Spin conditions in density-matrix bounds: MgH₂⁻ with H1–Mg–H2 at 165°, (5e, 6o)

The model geometry is C2v, with these bond lengths in Å: each Mg–H 1.81. Angle: H1–Mg–H2 119°. From there the angle H1–Mg–H2 is set to 165°. H is the Coulomb Hamiltonian of 5 electrons in the 6 natural orbitals of a ²A₁ CASSCF/cc-pVDZ solution, with 5 inner orbitals (3 a₁, 1 b₁, 1 b₂) kept full. This finite model is defined by its integrals in double precision, and its lower bounds say nothing about the continuum.

Orbitals (C2v labels; main atomic weights):
1 (a₁): σ(Mg–H); H 1s 58%, Mg 3s 41%
2 (b₂): σ(Mg–H); H 1s 87%, Mg 3p 13%
3 (a₁): on Mg; Mg 3p 71%, Mg 3s 15%
4 (a₁): σ*(Mg–H); Mg 3s 41%, H 1s 36%
5 (b₂): σ*(Mg–H); Mg 3p 82%, H 1s 13%
6 (b₁): Mg 3pπ

The determinant Φ with occupations |221000⟩ and unpaired spins up lies at −200.6931 hartree. E is H's lowest doublet eigenvalue, in millihartree (mEh) from there, and −E will be called the correlation energy. How much does each way of imposing the spin tighten the lower bound, and can the bounds order the doublet and the quartet of this H?

Energy bounds are rounded outwards (lower ones down, upper ones up). The gaps and percentages that follow come from the printed numbers.

⟨H⟩ is linear in the one- and two-electron density matrices (the moments), so its minimum under conditions that every state obeys is a lower bound, here certified in interval arithmetic. The minimizing moments are called the optimum. With annihilators a, occupations n = a†a and their total N, ⟨B†B⟩ ≥ 0 for any linear combination B of monomials aa (D), a†a† (Q) or a†a (G). For aaa (T1) or a†aa (T2), the three-electron terms cancel in ⟨B†B + BB†⟩ ≥ 0. T2′ is ⟨B†B + CC†⟩ ≥ 0, where C is of type a†aa and B adds single annihilators to it.

Full CI (59 ²A₁ functions) gives a state Ψ with the leading weights |221000⟩ 0.961, |111110⟩ 0.014, |201200⟩ 0.0089, |021200⟩ 0.0051, |201020⟩ 0.0025, |120002⟩ 0.0019 and occupations 1.966, 1.959, 0.997, 0.047, 0.024, 0.007. Ψ proves E ≤ −35.134 and is numerically exact, so a lower bound's gap to that is its own slack. The lowest quartet (⁴A₂, led by |211001⟩ 0.891, |111101⟩ 0.051) is at most 176.027 and the lowest sextet (⁶A₂, led by |111101⟩ 0.958, |101111⟩ 0.042) is at most 396.8.

With only ⟨X(N − 5)⟩ = 0, for X = 1 or a†a, every spin is admitted. ⟨X(S_z − 1/2)⟩ = 0 admits every S ≥ 1/2. ⟨S²⟩ = 3/4 can also be put on spin-averaged moments. One can also fix ⟨S²⟩ together with any S_z of the doublet. In the top component, S_z = 1/2, which is Ψ's and has 3 ↑ and 2 ↓ electrons, ⟨S₋S₊⟩ = 3/4 − 1/2×3/2 = 0, so ⟨XS₊⟩ = 0 as well.

Lower bounds on E, with gaps over the correlation energy:
imposed | moments | DQG | DQG+T1 | DQG+T1+T2′ | seconds | ⟨S²⟩ at DQG
no spin | 135 | −38.76 (10%) | −36.696 (4.4%) | −35.204 (0.20%) | 0.04/0.06/0.2 | 0.75
S², averaged | 135 | −38.76 (10%) | −36.402 (3.6%) | −35.203 (0.20%) | 0.03/0.06/0.3 | 0.75
S_z = 1/2 alone | 314 | −36.439 (3.7%) | −35.433 (0.85%) | −35.142 (0.023%) | 0.09/0.2/0.8 | 0.75
S², S_z = 1/2, S₊ | 314 | −36.403 (3.6%) | −35.397 (0.75%) | −35.142 (0.023%) | 0.1/0.2/0.8 | 0.75

The top component closes 65% of the averaged DQG gap. In a true doublet, the projection theorem gives that component's n↑, n↓ = n/2 ± 2/3 ⟨s·S⟩ for an orbital with occupation n and spin s. At the DQG optima (uncertified):
orbital | n↑, n↓ in Ψ | top component | averaged n | averaged ⟨s·S⟩ | implied n↑, n↓
1 | 0.985, 0.981 | 0.984, 0.982 | 1.961 | −0.013 | 0.972, 0.989
2 | 0.980, 0.979 | 0.980, 0.975 | 1.957 | 0.010 | 0.985, 0.972
3 | 0.995, 0.002 | 0.991, 0.003 | 0.981 | 0.742 | 0.985, −0.004
4 | 0.024, 0.023 | 0.026, 0.023 | 0.053 | 0.010 | 0.033, 0.020
5 | 0.012, 0.012 | 0.013, 0.011 | 0.025 | 0.000 | 0.013, 0.013
6 | 0.003, 0.003 | 0.007, 0.006 | 0.023 | 0.001 | 0.012, 0.011
No doublet has n₃↓ = −0.004.

Even in the top component, the DQG optimum violates T1, for example on orbitals 2 [σ(Mg–H)] and 4, 5 [σ*(Mg–H)]. For B = a₅↑a₄↑a₂↑ (braces are anticommutators), {B†, B} = n₂↑n₄↑n₅↑ + (1−n₂↑)(1−n₄↑)(1−n₅↑) = 1 − n₂↑ − n₄↑ − n₅↑ + n₂↑n₄↑ + n₂↑n₅↑ + n₄↑n₅↑ has the rounded mean 0.000 in Ψ, but −0.002 in that optimum. Alone, this inequality gives E ≥ −36.329, closing 5.8% of the gap.

There too, the DQG optimum violates T2, for example on orbitals 1 [σ(Mg–H)], 3 [on Mg], 4 [σ*(Mg–H)] and 6 [Mg 3pπ]. Take B₁ = a†₄↓a₆↓a₁↑ and B₂ = a†₄↓a₆↓a₃↑.
rounded mean of | Ψ | DQG
{B₁†, B₁} = n₁↑(1−n₄↓)n₆↓ + (1−n₁↑)n₄↓(1−n₆↓) = n₄↓ − n₁↑n₄↓ + n₁↑n₆↓ − n₄↓n₆↓ | 0.0106 | 0.0067
{B₂†, B₂} = n₃↑(1−n₄↓)n₆↓ + (1−n₃↑)n₄↓(1−n₆↓) | 0.0028 | −0.0002
{B₁†, B₂} = [(1−n₄↓)n₆↓ − n₄↓(1−n₆↓)]a†₁↑a₃↑ = −(n₄↓ − n₆↓)a†₁↑a₃↑ | 0.0052 | 0.0051
The last column's −0.0002 for B₂ is already impossible, and the cross term makes it worse. For B = B₁ − B₂, ⟨B†B + BB†⟩ = 0.0067 − 0.0002 − 2×0.0051 = −0.0037, against 0.0030 in Ψ. Alone, this 2×2 block gives E ≥ −36.343, closing 4.7% of the gap.

With averaged moments, the DQG optimum violates T1, for example on orbitals 1, 2 [σ(Mg–H)], 4, 5 [σ*(Mg–H)] and 6 [Mg 3pπ]. Take B₁ = a₆↑a₅↓a₂↑ and B₂ = a₆↑a₄↓a₁↑.
rounded mean of | averaged Ψ | DQG
{B₁†, B₁} = n₂↑n₅↓n₆↑ + (1−n₂↑)(1−n₅↓)(1−n₆↑) = 1 − n₂↑ − n₅↓ − n₆↑ + n₂↑n₅↓ + n₂↑n₆↑ + n₅↓n₆↑ | 0.014 | 0.015
{B₂†, B₂} = n₁↑n₄↓n₆↑ + (1−n₁↑)(1−n₄↓)(1−n₆↑) | 0.006 | −0.001
{B₁†, B₂} = [n₆↑ + (1−n₆↑)]a†₂↑a†₅↓a₄↓a₁↑ = a†₂↑a†₅↓a₄↓a₁↑ | 0.008 | 0.008
The last column's −0.001 for B₂ is already impossible, and the cross term makes it worse. For B = B₁ − 2B₂, ⟨B†B + BB†⟩ = 0.015 − 4×0.001 − 4×0.008 = −0.021, against 0.006 in the averaged Ψ.

The quartet is bounded with averaged moments and ⟨S²⟩ = 15/4. With the top component's bounds and the two trial energies, that encloses its height above the doublet.
conditions | quartet ≥ | at least | at most
DQG | 109.6 | 109.6 − (−35.134) = 144.734 | 176.027 − (−36.403) = 212.430
DQG+T1 | 122.5 | 122.5 − (−35.134) = 157.634 | 176.027 − (−35.397) = 211.424
DQG+T1+T2′ | 125.7 | 125.7 − (−35.134) = 160.834 | 176.027 − (−35.142) = 211.169
DQG proves that the doublet is the lower of the two in these orbitals, and the last rung pins the splitting to a width of 50.335, or 24% of the trial energies' difference.